The anatomy of a DQG certificate for H₂PCl with P–Cl at 3.5 Å, (12e, 9o)

The model geometry is Cs, with these bond lengths in Å: P–Cl 2.08; each P–H 1.43. Angles: H1–P–H2 92°, H1–P–Cl 97°. From there P–Cl is set to 3.5 Å, the pieces moving rigidly. H is the Coulomb Hamiltonian of 12 electrons in the 9 natural orbitals of a ¹A′ CASSCF/cc-pVDZ solution, with 11 inner orbitals (9 a′, 2 a″) kept full. This finite model is defined by its integrals in double precision, and its lower bounds say nothing about the continuum.

Orbitals (Cs labels; main atomic weights):
1 (a″): Cl 3p
2 (a′): Cl 3s
3 (a′): on P; P 3s 80%, H 1s 9%
4 (a′): σ(P–H); P 3p 62%, H 1s 37%
5 (a″): σ(P–H); H 1s 52%, P 3p 46%
6 (a′): σ(P–Cl); Cl 3p 57%, P 3p 43%
7 (a′): σ*(P–Cl); P 3p 57%, Cl 3p 43%
8 (a″): σ*(P–H); P 3p 53%, H 1s 46%
9 (a′): σ*(P–H); H 1s 49%, P 3p 33%

The determinant Φ with occupations |222222000⟩ lies at −801.2514 hartree. E is H's lowest singlet eigenvalue, in millihartree (mEh) from there, and −E will be called the correlation energy. Which spin and symmetry blocks of the D, Q and G conditions carry the lower bound, and which squares hold its slack?

Energy bounds are rounded outwards (lower ones down, upper ones up). The gaps and percentages that follow come from the printed numbers, except the channels' shares in Φ and Ψ, which are rounded to add up to 100%.

⟨H⟩ is linear in the one- and two-electron density matrices (the moments), so its minimum under conditions that every state obeys is a lower bound, here certified in interval arithmetic. The minimizing moments are called the optimum. With annihilators a, occupations n = a†a and their total N, ⟨B†B⟩ ≥ 0 for any linear combination B of monomials aa (D), a†a† (Q) or a†a (G). The moments are spin-invariant, and obey the sum rules ⟨X(N − 12)⟩ = ⟨XS_z⟩ = 0 for X = 1 or a†a. So the 12 electrons form 21 singlet and 45 triplet pairs, and the 6 holes 6 and 9. The singlet operators are P(p,q) = (a_p↑a_q↓ + a_q↑a_p↓)/√2, P(p,p) = a_p↑a_p↓ and C(p,q) = (a†_p↑a_q↑ + a†_p↓a_q↓)/√2, and the triplets are represented by R(p,q) = a_p↑a_q↑ and M(p,q) = a†_p↑a_q↓. Each condition thus splits into a singlet and a triplet channel, which are matrices with a row for each operator.

Full CI (1,292 ¹A′ functions) gives a state Ψ with the leading weights |222222000⟩ 0.717, |222220200⟩ 0.250, |222112011⟩ 0.0078, |222202020⟩ 0.0042, |222110211⟩ 0.0027, |221221101⟩ 0.0024 and occupations 2.000, 2.000, 1.993, 1.976, 1.971, 1.481, 0.521, 0.033, 0.026. Ψ proves E ≤ −129.21 and is numerically exact, so a lower bound's gap to that is its own slack. DQG gives E ≥ −137.87 in 1.7 s, a gap of 8.66 mEh, or 6.7% of the correlation energy.

The multipliers found write H − L = Σ w B†B, with L the bound and w ≥ 0 in mEh, up to the sum rules and the spin average. So in Φ the squares add up to −L = 137.87 mEh. These are the largest, with the leading terms of each normalized B (all such details are uncertified).
block | terms of B that annihilate Φ | its other terms | w | ⟨B†B⟩ in Φ | product
Q singlet A′ | 0.57 P†(6,7) + 0.54 P†(6,6) − 0.46 P†(2,2) + … | 0.32 P†(7,7) + … | 291 | 0.099 | 28.8
G singlet A′ | 0.37 C(9,9) − 0.34 C(6,7) − 0.29 C(4,9) + … | −0.32 C(1,1) + 0.29 C(5,5) + 0.26 C(4,4) − 0.21 C(7,6) − 0.21 C(2,2) + … | 550 | 0.049 | 27.0
Q singlet A′ | 0.84 P†(2,2) + 0.42 P†(1,1) + 0.23 P†(6,7) + … | 0.14 P†(7,7) | 683 | 0.018 | 12.3
Q singlet A′ | 0.90 P†(3,3) + 0.26 P†(5,5) + 0.17 P†(4,4) + … | 0.10 P†(7,7) + 0.10 P†(8,8) + 0.04 P†(9,9) + … | 484 | 0.022 | 10.6
That is 57% of the sum.

In Ψ they add up to the gap, and the bound would be exact if every B annihilated Ψ. These are the largest there.
block | terms of B that annihilate Φ | its other terms | w | ⟨B†B⟩ in Ψ | product
Q singlet A′ | 0.90 P†(3,3) + 0.26 P†(5,5) + 0.17 P†(4,4) + … | 0.10 P†(7,7) + 0.10 P†(8,8) + 0.04 P†(9,9) + … | 484 | 0.0015 | 0.726
G triplet A′ | 0.51 M(5,8) + 0.50 M(3,9) − 0.49 M(4,9) + … | −0.07 M(8,5) + 0.07 M(9,4) + 0.05 M(7,6) − 0.02 M(9,3) | 660 | 0.0010 | 0.660
G singlet A″ | 0.46 C(8,9) + 0.42 C(9,8) − 0.42 C(4,5) + … | 0.03 C(8,4) − 0.02 C(9,5) + 0.02 C(8,3) | 576 | 0.0011 | 0.634
G singlet A″ | 0.58 C(8,9) − 0.54 C(3,5) − 0.34 C(9,8) + … | 0.02 C(9,5) | 168 | 0.0035 | 0.588
That is 30% of the sum.

Each channel's share of those two sums, over all its squares before rounding, and the bound without it:
channel | rows | in Φ | in Ψ | E ≥ without it | factor on the gap
D singlet | 45 | 6% | 5% | −140.07 | ×1.25
D triplet | 36 | < 1% | < 1% | −137.87 | ×1.00
Q singlet | 45 | 53% | 25% | −175.4 | ×5.33
Q triplet | 36 | < 1% | 4% | −140.70 | ×1.33
G singlet | 81 | 31% | 44% | −182.6 | ×6.17
G triplet | 81 | 10% | 22% | −144.83 | ×1.80

Without the G singlet, the optimum violates G, for example on orbitals 5 [σ(P–H)], 6 [σ(P–Cl)], 7 [σ*(P–Cl)] and 8 [σ*(P–H)]. Take B₁ = a†₇↓a₆↓, B₂ = a†₆↑a₇↑ and B₃ = a†₅↑a₈↑.
rounded mean of | Ψ | optimum
B₁†B₁ = n₆↓(1−n₇↓) = n₆↓ − n₆↓n₇↓ | 0.738 | 0.682
B₂†B₂ = (1−n₆↑)n₇↑ = n₇↑ − n₆↑n₇↑ | 0.258 | 0.244
B₃†B₃ = (1−n₅↑)n₈↑ = n₈↑ − n₅↑n₈↑ | 0.009 | 0.030
B₁†B₂ = a†₆↓a₇↓a†₆↑a₇↑ = a†₆↑a†₆↓a₇↓a₇↑ | −0.436 | −0.387
B₁†B₃ = a†₆↓a₇↓a†₅↑a₈↑ = −a†₅↑a†₆↓a₈↑a₇↓ | 0.014 | 0.117
B₂†B₃ = a†₇↑a₆↑a†₅↑a₈↑ = −a†₅↑a†₇↑a₈↑a₆↑ | −0.009 | 0.048
For B = B₁ + B₂ − B₃, the last column gives ⟨B†B⟩ = 0.682 + 0.244 + 0.030 − 2×0.387 − 2×0.117 − 2×0.048 = −0.148, against 0.123 in Ψ.

Without the Q singlet, the optimum violates Q, for example on orbitals 4 [σ(P–H)], 6 [σ(P–Cl)] and 7 [σ*(P–Cl)]. Take B₁ = a†₇↑a†₇↓, B₂ = a†₆↑a†₆↓ and B₃ = a†₄↑a†₄↓.
rounded mean of | Ψ | optimum
B₁†B₁ = (1−n₇↑)(1−n₇↓) = 1 − n₇↑ − n₇↓ + n₇↑n₇↓ | 0.737 | 0.507
B₂†B₂ = (1−n₆↑)(1−n₆↓) = 1 − n₆↑ − n₆↓ + n₆↑n₆↓ | 0.258 | 0.182
B₃†B₃ = (1−n₄↑)(1−n₄↓) = 1 − n₄↑ − n₄↓ + n₄↑n₄↓ | 0.006 | 0.001
B₁†B₂ = a₇↓a₇↑a†₆↑a†₆↓ = a†₆↑a†₆↓a₇↓a₇↑ | −0.436 | −0.321
B₁†B₃ = a₇↓a₇↑a†₄↑a†₄↓ = a†₄↑a†₄↓a₇↓a₇↑ | −0.006 | −0.121
B₂†B₃ = a₆↓a₆↑a†₄↑a†₄↓ = a†₄↑a†₄↓a₆↓a₆↑ | 0.003 | −0.063
For B = B₁ + B₂ + B₃, the last column gives ⟨B†B⟩ = 0.507 + 0.182 + 0.001 − 2×0.321 − 2×0.121 − 2×0.063 = −0.320, against 0.123 in Ψ.

Without the G triplet, the optimum violates G, for example on orbitals 8, 9 [σ*(P–H)]. Take B₁ = a†₉↑a₈↓ and B₂ = a†₈↑a₉↓.
rounded mean of | Ψ | optimum
B₁†B₁ = n₈↓(1−n₉↑) = n₈↓ − n₈↓n₉↑ | 0.011 | 0.003
B₂†B₂ = (1−n₈↑)n₉↓ = n₉↓ − n₈↑n₉↓ | 0.007 | 0.000
B₁†B₂ = a†₈↓a₉↑a†₈↑a₉↓ = −a†₈↑a†₈↓a₉↓a₉↑ | −0.007 | −0.007
In the last column B₂ has a mean square of about zero, which by Cauchy–Schwarz leaves no room for such a cross term. For B = B₁ + B₂, ⟨B†B⟩ = 0.003 + 0.000 − 2×0.007 = −0.011, against 0.004 in Ψ.

Without the Q triplet, the optimum violates Q, for example on orbitals 1 [Cl 3p] and 6 [σ(P–Cl)]. For B = a†₁↑a†₆↑, B†B = (1−n₁↑)(1−n₆↑) = 1 − n₁↑ − n₆↑ + n₁↑n₆↑ has the rounded mean 0.000 in Ψ, but −0.012 in that optimum.

Without the D singlet, the optimum violates D, for example on orbitals 6 [σ(P–Cl)], 7 [σ*(P–Cl)] and 9 [σ*(P–H)]. Take B₁ = a₆↓a₆↑, B₂ = a₇↓a₇↑ and B₃ = a₉↓a₉↑.
rounded mean of | Ψ | optimum
B₁†B₁ = n₆↑n₆↓ | 0.738 | 0.744
B₂†B₂ = n₇↑n₇↓ | 0.258 | 0.254
B₃†B₃ = n₉↑n₉↓ | 0.006 | 0.010
B₁†B₂ = a†₆↑a†₆↓a₇↓a₇↑ | −0.436 | −0.425
B₁†B₃ = a†₆↑a†₆↓a₉↓a₉↑ | −0.001 | −0.020
B₂†B₃ = a†₇↑a†₇↓a₉↓a₉↑ | 0.001 | −0.019
For B = B₁ + 2B₂ + 2B₃, the last column gives ⟨B†B⟩ = 0.744 + 4×0.254 + 4×0.010 − 4×0.425 − 4×0.020 − 8×0.019 = −0.132, against 0.054 in Ψ.

Dropping a single symmetry block of G gives these lower bounds, and factors on the gap.
symmetry | rows | singlet | triplet
A′ | 45 | −178.6 (×5.70) | −142.43 (×1.53)
A″ | 36 | −144.91 (×1.81) | −140.72 (×1.33)